Raising a lower bound for paired electrons, a few operators at a time: three Al–H σ bonds of alane with its Al–H4 bond stretched to 3.25 Å

Alane (AlH₃, SMILES [AlH3]), with its Al–H4 bond stretched from 1.55 to 3.25 Å. Bond lengths in Å: Al–H2, Al–H3 1.55. We keep 6 electrons in 6 localized RHF/6-31G orbitals, and freeze the other 10. Filled in the mean field: 1 = σ(Al–H2), 2 = σ(Al–H3), 3 = σ(Al–H4). Empty: 4 = σ*(Al–H4), 5 = σ*(Al–H2), 6 = σ*(Al–H3).

We keep only the states in which every orbital is empty or holds a pair (seniority zero), so that each orbital is a pseudospin. Let b_p remove the pair from orbital p, and n_p = b_p†b_p. Operators on different orbitals commute, b_p b_p = 0 and b_p b_p† = 1 − n_p. Then H = Σ ε_p n_p + Σ_(p<q) [V_pq n_p n_q + K_pq (b_p†b_q + b_q†b_p)], where ε is the energy of a pair, V the repulsion of two pairs and K the exchange integral. It is defined by these rounded values, in millihartree, and any others are zero.
ε1 = −3218, ε2 = −3218, ε3 = −2323, ε4 = −2383, ε5 = −2185, ε6 = −2185
V12 = 931, V13 = 688, V14 = 888, V15 = 1619, V16 = 966, V23 = 688, V24 = 888, V25 = 966, V26 = 1619, V34 = 1058, V35 = 729, V36 = 729, V45 = 907, V46 = 907, V56 = 993
K12 = 5, K13 = 6, K14 = 15, K15 = 119, K16 = 14, K23 = 6, K24 = 15, K25 = 14, K26 = 119, K34 = 118, K35 = 14, K36 = 14, K45 = 20, K46 = 20, K56 = 15

E₀ is the lowest energy of this H for 3 pairs. Leaving out states can only raise the energy, so a lower bound for this H is not one for the whole active space. ⟨H⟩ is linear in the moments, the expectation values of normal-ordered products. As H is real, we can take the state to be real, so that a product and its adjoint have the same moment. Minimizing ⟨H⟩ over all values of the moments that meet a chosen set of necessary conditions is a semidefinite program, and gives a lower bound (the moment or sum-of-squares hierarchy, or bootstrap).

The conditions that we impose are:
- Products of occupations have the moments of some probability distribution over determinants with 3 pairs. Any other moment has the box bounds ±0.5.
- The square O†O has ⟨O†O⟩ ≥ 0 for every real combination O of the operators in a chosen basis, so that their moment matrix ⟨A†B⟩ is positive semidefinite. The basis can hold products of b, b† and n on up to two orbitals. The matrix has a block for each change in the number of pairs: b (with nb), b† (with nb†), b†b (with 1, n and nn), bb and b†b†. A moment enters the program when it first appears in H or in a condition, so a larger basis can bring new unknowns. So we test a candidate on the known part of its matrix, leaving out the operators whose products with it are new moments.

This H is small enough to diagonalize, so we do that first. To make a trial state, we take the main kets of the exact lowest state, and optimize and round their amplitudes. This trial state, which we don't normalize, gives an upper bound. Its kets list the orbitals that hold a pair.
ψ = 200|1 2 3⟩ − 62|1 2 4⟩ − 21|2 3 5⟩ − 21|1 3 6⟩ + 7|2 4 5⟩ + 7|1 4 6⟩ − 2|1 3 4⟩ − 2|2 3 4⟩ + 2|3 5 6⟩ − |1 2 5⟩ − |1 3 5⟩ − |1 2 6⟩ − |2 3 6⟩
Its energy is U ≈ −6514.583, and its correlation energy, counted from its first ket, is 63. The orbitals hold 1.98, 1.98, 1.82, 0.18, 0.02 and 0.02 electrons. By the gap we mean U minus the lower bound, and by a gain or loss a rise or fall of the lower bound. We also use E₀ to judge our progress and decide when to stop.

We start with these operators in the basis:
Block b†: b1†, b2†, b3†, b4†, b5†, b6†
The bound is then −6554.9.

At each step we look for single operators or small groups that would rule out the current minimizer, and shortlist them, mainly by cheap estimates that use ψ. We try each candidate by solving again, and keep the one that raises the bound most per operator. Those that we show or work through are picked afterwards: the winner, and a sample that favours large gains and violations. Choices are made before rounding, and ties or very near ties are broken arbitrarily. Gains, losses and computed bounds follow from the rounded gaps, so a very small gain or loss shows as zero. Moments, matrix entries, weights and other diagnostics are each rounded from unrounded values, so they can disagree in the last digits, or show as zero when small. Numbers are computed in floating point unless they are called proved. Proved bounds are rounded outwards, and the windows between them come from the printed numbers, as do percentages. By the minimizer we mean the optimal moments, taken near their analytic centre if they aren't unique.

The dual solution is a certificate: it writes ⟨H⟩ as the bound plus nonnegative terms, such as weighted squares. A term's slack is its value in ψ, so the slacks add up to the gap and show where the bound, or ψ, falls short. In a tight certificate, an operator's square can therefore have a large weight only if the operator nearly annihilates ψ. A certificate's split into squares isn't unique, so squares that we quote in different places can come from different splits.

Step 1. The gap is 40.3. We try 18 candidates, and show 9.
Terms with most slack, taking at most one from each block: the square of b4† + 0.85 b5† + 0.85 b6† + 0.47 b3† + … with weight 18 has 36.
(a) The minimizer has ⟨b4†b5⟩ = −0.5 (0.00 in ψ; coefficient 40 in ⟨H⟩, counting every term with this moment), ⟨b4†b6⟩ = −0.5 (0.00 in ψ; coefficient 40 in ⟨H⟩), ⟨b5†b6⟩ = −0.46 (0.00 in ψ; coefficient 30 in ⟨H⟩), ⟨n4⟩ = 0.07, ⟨n5⟩ = 0.01 and ⟨n6⟩ = 0.01. For O = b4 + b5 + b6,
⟨O†O⟩ = ⟨n4⟩ + ⟨n5⟩ + ⟨n6⟩ + 2⟨b4†b5⟩ + 2⟨b4†b6⟩ + 2⟨b5†b6⟩ = 0.07 + 0.01 + 0.01 − 1.00 − 1.00 − 0.92 = −2.83, against 0.12 in ψ.
Adding b4, b5 and b6 gains 37.0.
(b) The minimizer has ⟨n5n6⟩ = 0.01. For O = n5b6† + n6b5†,
⟨O†O⟩ = [⟨n5⟩ − ⟨n5n6⟩] + [⟨n6⟩ − ⟨n5n6⟩] + 2⟨b5†b6⟩ = 0.00 + 0.00 − 0.92 = −0.92, against 0.024 in ψ.
Adding n5b6† and n6b5† would bring in 8 new moments. They gain 10.3, and separately they gain 8.1 and 8.1.
(c) The minimizer has ⟨n4n6⟩ = 0.01. For O = n6b4† + 0.4 b6†,
⟨O†O⟩ = [⟨n6⟩ − ⟨n4n6⟩] + 0.16[1 − ⟨n6⟩] + 0.8⟨b4†b6⟩ = 0.00 + 0.16 − 0.40 = −0.24, against 0.17 in ψ.
Adding n6b4† would bring in 4 new moments. It gains 10.3.
Gains from other candidates: n4 and b4†b6 → 12.5; b6†b5 and n6 → 10.3; b5 and b6 → 10.2; n4b5† → 5.6; n5b4† → 10.3; n4b6† → 5.6.
We keep b4, b5 and b6.

If a square averages to −v at the minimizer, forcing it up to zero should raise the bound by about kv²/2, where k is its stiffness. A new operator often gains more than that, since it allows other squares too. One extra solve gives the stiffness of every square: 1/k = gᵀ(∇²Φ)⁻¹g, where g is the gradient of that average with respect to the independent moments, and Φ = −μ Σ log det is the interior-point solver's barrier, summed over the blocks and scalar inequalities, at the central path's point with μ = gap/200. These estimates can be a poor guide, so we leave them out of a step's table, or its set of worked examples, if that has an estimate far above the gap.

Step 2. The gap is 3.33. We try 23 candidates, and show 9.
The off-diagonal moments that lower the minimizer's energy most, relative to ψ, are ⟨b4†b5⟩ = −0.03 (0.00 in ψ; coefficient 40 in ⟨H⟩), ⟨b4†b6⟩ = −0.03 (0.00 in ψ; coefficient 40 in ⟨H⟩), ⟨b1†b5⟩ = −0.109 (−0.104 in ψ; coefficient 238 in ⟨H⟩) and ⟨b2†b6⟩ = −0.109 (−0.104 in ψ; coefficient 238 in ⟨H⟩).
The minimizer has ⟨b4†b5⟩ = −0.034 (0.00 in ψ; coefficient 40 in ⟨H⟩), ⟨n1⟩ = 0.99, ⟨n4⟩ = 0.09, ⟨n5⟩ = 0.012, ⟨b1†b4⟩ = −0.01 and ⟨b1†b5⟩ = −0.109. For O = b5 + 0.3 b4 + 0.1 b1,
⟨O†O⟩ = ⟨n5⟩ + 0.09⟨n4⟩ + 0.01⟨n1⟩ + 0.6⟨b4†b5⟩ + 0.2⟨b1†b5⟩ + 0.06⟨b1†b4⟩ = 0.0120 + 0.0081 + 0.0099 − 0.0204 − 0.0218 − 0.0006 = −0.0128, against 0.0089 in ψ.
Adding b1 would give the enlarged matrix the lowest eigenvalue −0.011, whose eigenvector's square has stiffness 30000, which suggests a gain of 1.8. It gains 0.63.
Other candidates:
add | lowest eigenvector of the enlarged matrix | eigenvalue −v | eigenvector's square in ψ | k | kv²/2 | gain
n4, b4†b5 | b4†b5 + 0.3 n4 | −0.011 | 0.019 | 17000 | 1.0 | 0.35
n4, b4†b6 | b4†b6 + 0.3 n4 | −0.011 | 0.019 | 17000 | 1.0 | 0.35
b6†b4, n6, n4n6 | 0.8 n6 − 0.5 n4n6 + 0.3 b6†b4 | −0.0081 | 0.016 | 26000 | 0.85 | 0.36
b2 | 0.9 b6 + 0.3 b4 + 0.1 b2 + 0.03 b5 | −0.011 | 0.010 | 30000 | 1.8 | 0.63
b3 | 0.7 b4 + 0.4 b5 + 0.4 b6 + 0.2 b3 | −0.044 | 0.0063 | 6700 | 6.5 | 1.87
n5b6 | 0.7 b6 − 0.5 b5 − 0.5 n5b6 | −0.0051 | 0.0076 | 11000 | 0.14 | 0.10
n4b5†, n5b4† | 0.9 n5b4† + 0.3 n4b5† + … | −0.013 | 0.021 | 12000 | 1.0 | 0.36
n4b6†, n6b4† | 0.9 n6b4† + 0.3 n4b6† + … | −0.013 | 0.021 | 12000 | 1.0 | 0.36
We keep b3. To see why b4 and b3 go together, note that b4|1 2 4⟩ = b3|1 2 3⟩. These kets have amplitudes −62 and 200 in ψ, so they cancel in b4 + 0.31 b3. Its square averages to 0.00022 in ψ, against 0.088 for b4 alone. The new certificate has b3 in the square of b4 + 0.75 b5 + 0.75 b6 + 0.35 b3, with weight 21, and its cross terms with b3 supply 11 of the coefficient 28 of ⟨b3†b5⟩ in ⟨H⟩.

Step 3. The gap is 1.457. We try 20 candidates, and show 7.
Terms with most slack: the square of b1† + b2† + 0.9 b3† + 0.3 b4† + … with weight 248 has 0.40; the square of b4 + 0.75 b5 + 0.75 b6 + 0.35 b3 with weight 21 has 0.36; 26⟨n1n3n6⟩ has 0.26.
The minimizer has ⟨b5†b6⟩ = −0.0101 (0.001 in ψ; coefficient 30 in ⟨H⟩), ⟨n5n6⟩ = 0.0121 (0.000 in ψ), ⟨n5⟩ = 0.012 and ⟨n6⟩ = 0.012. For O = b6 − 0.8 n5b6 + 0.6 b5,
⟨O†O⟩ = ⟨n6⟩ + 0.64⟨n5n6⟩ + 0.36⟨n5⟩ − 1.6⟨n5n6⟩ + 1.2⟨b5†b6⟩ = 0.0120 + 0.0077 + 0.0043 − 0.0194 − 0.0121 = −0.0075, against 0.016 in ψ.
Adding n5b6 would bring in the new moments ⟨n5b3†b6⟩ and ⟨n5b4†b6⟩, and give eigenvalue −0.0037 and stiffness 10000, so we expect 0.068. It gains 0.055.
Other candidates:
add | eigenvector | −v | in ψ | k | kv²/2 | gain
n5, b5†b6 | 0.9 b5†b6 + 0.5 n5 | −0.0057 | 0.012 | 4700 | 0.076 | 0.055
n5, b5†b6, n5n6 | 0.7 b5†b6 + 0.6 n5 − 0.4 n5n6 | −0.0080 | 0.010 | 4300 | 0.14 | 0.076
b1 | 0.8 b5 + 0.5 b6 + 0.2 b4 + 0.1 b1 + … | −0.0079 | 0.0042 | 16000 | 0.50 | 0.286
b2 | 0.8 b6 + 0.5 b5 + 0.2 b4 + 0.1 b2 + … | −0.0079 | 0.0042 | 16000 | 0.50 | 0.286
n4b6 | 0.7 b6 − 0.7 n4b6 − 0.05 b4 | −0.00025 | 0.0051 | 160000 | 0.005 | 0.011
n5b6†, n6b5† | 0.7 n5b6† + 0.7 n6b5† + … | −0.010 | 0.012 | 2900 | 0.15 | 0.076
We keep b1. Note that b5|2 3 5⟩ = b1|1 2 3⟩. These kets have amplitudes −21 and 200 in ψ, so they cancel in b5 + 0.1 b1. Its square averages to 0.00009 in ψ, against 0.011 for b5 alone. The new certificate has b1 in the square of b5 + 0.13 b4 + 0.11 b1 + 0.08 b6 + …, with weight 178, and its cross terms with b1 supply 39 of the coefficient 238 of ⟨b1†b5⟩ in ⟨H⟩.

Step 4. The gap is 1.171. We try 18 candidates, and show 9.
(a) The minimizer has ⟨n1n2⟩ = 0.9881 (0.978 in ψ), ⟨n1⟩ = 0.9881, ⟨n2⟩ = 0.9881 and ⟨b1†b2⟩ = 0.0029. For O = n1b2† − n2b1†,
⟨O†O⟩ = [⟨n1⟩ − ⟨n1n2⟩] + [⟨n2⟩ − ⟨n1n2⟩] − 2⟨b1†b2⟩ = 0.0000 + 0.0000 − 0.0058 = −0.0058, against 0.020 in ψ.
Adding n1b2† and n2b1† would bring in 8 new moments, and give eigenvalue −0.0035 and stiffness 3100, so we expect 0.019. They gain 0.022, and separately they gain 0.004 and 0.005.
(b) The minimizer has ⟨b3†b6⟩ = −0.0267 (−0.005 in ψ; coefficient 28 in ⟨H⟩), ⟨n3⟩ = 0.911, ⟨n4⟩ = 0.0888, ⟨n6⟩ = 0.0119, ⟨b2†b3⟩ = 0.006, ⟨b2†b4⟩ = −0.012, ⟨b2†b6⟩ = −0.107, ⟨b3†b4⟩ = −0.2831 and ⟨b4†b6⟩ = 0.0056. For O = b6 + 0.8 b4 + 0.3 b3 + 0.1 b2,
⟨O†O⟩ = ⟨n6⟩ + 0.64⟨n4⟩ + 0.09⟨n3⟩ + 0.01⟨n2⟩ + 1.6⟨b4†b6⟩ + 0.6⟨b3†b6⟩ + 0.2⟨b2†b6⟩ + 0.48⟨b3†b4⟩ + 0.16⟨b2†b4⟩ + 0.06⟨b2†b3⟩ = 0.1606 (diagonal) − 0.1659 (cross terms) = −0.0053, against 0.0023 in ψ.
Adding b2 would give eigenvalue −0.0041 and stiffness 42000, so we expect 0.35. It gains 0.231.
(c) The minimizer has ⟨n4n5⟩ = 0.012 (0.001 in ψ). For A = n5b4† and B = n4b5†,
⟨A†A⟩ = ⟨n5⟩ − ⟨n4n5⟩ = 0
⟨A†B⟩ = ⟨b4†b5⟩ = 0.0063, ⟨B†B⟩ = ⟨n4⟩ − ⟨n4n5⟩ = 0.077
So O = A − 0.1B has ⟨O†O⟩ = −0.00049, against 0.010 in ψ.
Adding n4b5† and n5b4† would bring in 8 new moments, and give eigenvalue −0.00051 and stiffness 76000, so we expect 0.010. They gain 0.014, and separately they gain 0.000 and 0.001.
Gains from other candidates: n1, b1†b2 and n1n2 → 0.022; b2†b1, n2 and n1n2 → 0.022; n4b5 → 0.013; n4b6 → 0.009; n2b1† → 0.005; n3b1† → 0.009.
We keep b2. Note that b6|1 3 6⟩ = b2|1 2 3⟩. These kets have amplitudes −21 and 200 in ψ, so they cancel in b6 + 0.1 b2. Its square averages to 0.00009 in ψ, against 0.011 for b6 alone. The new certificate has b2 in the square of b6 + 0.14 b5 + 0.11 b2 + 0.1 b4 + …, with weight 392, and its cross terms with b2 supply 87 of the coefficient 238 of ⟨b2†b6⟩ in ⟨H⟩.

Step 5. The gap is 0.940. We try 40 candidates, and show 5.
Terms with most slack: 26⟨n1n3n6⟩ has 0.26; 26⟨n2n3n5⟩ has 0.26.
Off the diagonal, the energy is lowered most by ⟨b1†b5⟩ = −0.1070 (−0.1043 in ψ; coefficient 238 in ⟨H⟩), ⟨b2†b6⟩ = −0.1070 (−0.1043 in ψ; coefficient 238 in ⟨H⟩), ⟨b3†b5⟩ = −0.013 (−0.005 in ψ; coefficient 28 in ⟨H⟩) and ⟨b3†b6⟩ = −0.013 (−0.005 in ψ; coefficient 28 in ⟨H⟩).
Gains from some candidates: b6†b5, n6 and n4n5 → 0.014; n4b5 → 0.009; n4b6 → 0.009; n1b2† and n2b1† → 0.020; n5b6† and n6b5† → 0.020.
A larger group can help where its members can't. So when progress is slow, we may also add many of a block's operators at once, and repeatedly drop those that the certificate needs least. Of the groups along the way that are small enough for one step (never over 14) and keep over 15% of the gain that the pruning starts with, we take the one that gains most per operator. Blocks that lack fewer than four operators are left out. A dash means that the operators added gain too little to be worth pruning, or that pruning left no such group. In block b†b the pruning starts from only 40 of the missing operators.
block | missing operators | gain from all | group left by pruning | its gain | per operator
b†b | 52 | 0.863 | b2†b6, b4†b2, b4†b6, n2n4 | 0.187 | 0.047
b | 30 | 0.863 | n2b5, n2b6, n3b2, n3b5, n3b6, n4b1, n4b2, n4b5, n5b6, n6b5 | 0.719 | 0.072
b† | 30 | 0.862 | n2b1†, n6b1†, n2b5†, n2b6†, n4b3†, n3b6†, n4b6† | 0.192 | 0.027
bb | 15 | 0.000 | – | – | –
b†b† | 15 | 0.000 | – | – | –
We keep n2b5, n2b6, n3b2, n3b5, n3b6, n4b1, n4b2, n4b5, n5b6 and n6b5.

Step 6. The gap is 0.221. We try 30 candidates, and show 8.
Slack in each block or other part of the certificate, leaving out any that rounds to zero: determinants 0.032, b 0.128, b† 0.061.
Terms with most slack: the square of b6 − 0.85 n3b6 − 0.66 n2b6 + 0.32 n2b5 + … with weight 417 has 0.07; the square of b1† + 0.9 b2† + 0.11 b5† + 0.1 b6† + … with weight 383 has 0.033.
add | eigenvector | −v | in ψ | k | kv²/2 | gain
n2, b2†b4, b2†b6 | 0.8 b2†b6 − 0.6 b2†b4 + 0.07 n2 | −0.0024 | 0.00049 | 15000 | 0.043 | 0.043
n2b3 | 0.7 b6 + 0.4 b3 − 0.4 n2b3 + 0.2 n4b2 + … | −0.0052 | 0.0017 | 3400 | 0.046 | 0.067
n3b1 | 0.6 b5 + 0.4 n3b1 + 0.4 n4b1 + 0.4 n3b5 + … | −0.00078 | 0.000062 | 36000 | 0.011 | 0.015
n5b2 | 0.6 n5b2 + 0.5 n5b6 + 0.5 b6 + 0.4 n3b6 + … | −0.012 | 0.0036 | 7.7 | 0.001 | 0.001
n6b1 | 0.6 n6b5 + 0.6 n6b1 + 0.6 b5 + 0.06 b1 + … | −0.0087 | 0.0032 | 12 | <0.001 | 0.001
n2b6† | 0.7 b3† − 0.5 n2b6† + 0.5 b6† + 0.2 b4† + … | −0.0058 | 0.00004 | 3500 | 0.059 | 0.052
n6b5† | 0.8 b1† + 0.5 n6b5† + 0.2 b3† + 0.08 b4† + … | −0.0055 | 0.0030 | 29 | <0.001 | 0.003
b2†b3†, b2†b6† | 0.7 b2†b6† + 0.7 b2†b3† | −0.0093 | 0.00026 | 1300 | 0.056 | 0.046
We keep n2b3.

With 17 operators added, the bound is −6514.737 and the gap is 0.154. We stop here, because little is left to gain in this way.

Gains from completing one block: b†b → 0.077; b → 0.077; b† → 0.077; bb → 0.040; b†b† → 0.058.
Putting every allowed operator into the basis would leave a gap of 0.077.

To see which of the first 5 choices still matter, we take each out of the final basis in turn:
operators | gain when added | loss if removed now
b4, b5, b6 | 37.0 | 40.0
b3 | 1.87 | 1.005
b1 | 0.286 | 0.519
b2 | 0.231 | 0.533
n2b5, n2b6, n3b2, n3b5, n3b6, n4b1, n4b2, n4b5, n5b6, n6b5 | 0.719 | 0.785

A cheaper search takes the candidate with the highest score per operator at each step, without trying the others. Let −v be the lowest eigenvalue that the candidate's block would have at the minimizer, and s the average in ψ of that eigenvector's square. From the same start, each score picks up to 16 operators, and stops sooner if it finds no candidate that fits. These are its picks, and the gap after each:
By the violation v: n4b5† and n5b4† → 27.83; n5b6† and n6b5† → 16.56; n4b6† and n6b4† → 3.25; b4†b3, n4 and b4†b5 → 2.325; b4†b6 → 1.443; b4†b1 → 1.289; n4b1† → 1.115; b4†b2 → 0.934; n4b2† → 0.601; n4b5 and n4b6 → 0.437.
By the relative violation v/(v + s): n5b4† → 30.0; n4b1† → 28.78; n5b3† → 28.58; n3b1† → 28.47; n5b1† → 28.46; n6b2† → 28.36; n1b3† → 28.17; n1b5† → 28.06; n1b6† → 27.76; n1b2† → 27.73; n3b4† → 27.22; n4b3† → 27.21; n3b5† → 27.16; n4b5† → 27.03; n1b5 and n6b2 → 25.13.
By their product v²/(v + s): b4, b5 and b6 → 3.33; b3 → 1.457; b1 → 1.171; b2 → 0.940; n1b2† and n2b1† → 0.920; n1b2 → 0.840; n2b6 → 0.794; n2b6† → 0.661; n6b4† → 0.591; n6b4 → 0.434; n2b4† → 0.434; n2b4 → 0.434; n2b3 → 0.432.
The search above, which also added many operators at once and pruned them, left 0.221 after 16 operators.

The sum-of-squares certificate for the conditions that we chose, rounded to rational numbers and verified in exact arithmetic, proves E₀ ≥ −6514.738. These are some of its main squares:
weight | operator | slack
3561 | b5 − 0.46 n4b5 − 0.46 n3b5 − 0.43 n6b5 + … | 0.012
713 | b1† + 0.11 b5† + … | 0.024
567 | b2† + 0.11 b6† + … | 0.019
406 | b6 + 0.34 n6b5 + 0.29 n2b5 − 0.12 n4b5 + … | 0.017
376 | b4 + 0.31 b3 + 0.06 n4b5 + 0.03 n3b5 + … | 0.020
77 | n3b2 − b2 + n4b2 − 0.18 n2b5 + … | 0.009
Note that b1†|2 3 5⟩ = b5†|1 2 3⟩. These kets have amplitudes −21 and 200 in ψ, so they cancel in b1† + 0.1 b5†. Its square averages to 0.00016 in ψ, against 0.011 for b1† alone.

With the trial state, we have proved −6514.738 ≤ E₀ ≤ −6514.583, a window of 0.155, or 0.25% of ψ's correlation energy. Our earlier diagonalization gave E₀ ≈ −6514.661, so the lower bound is off by 0.077 and the upper by 0.078.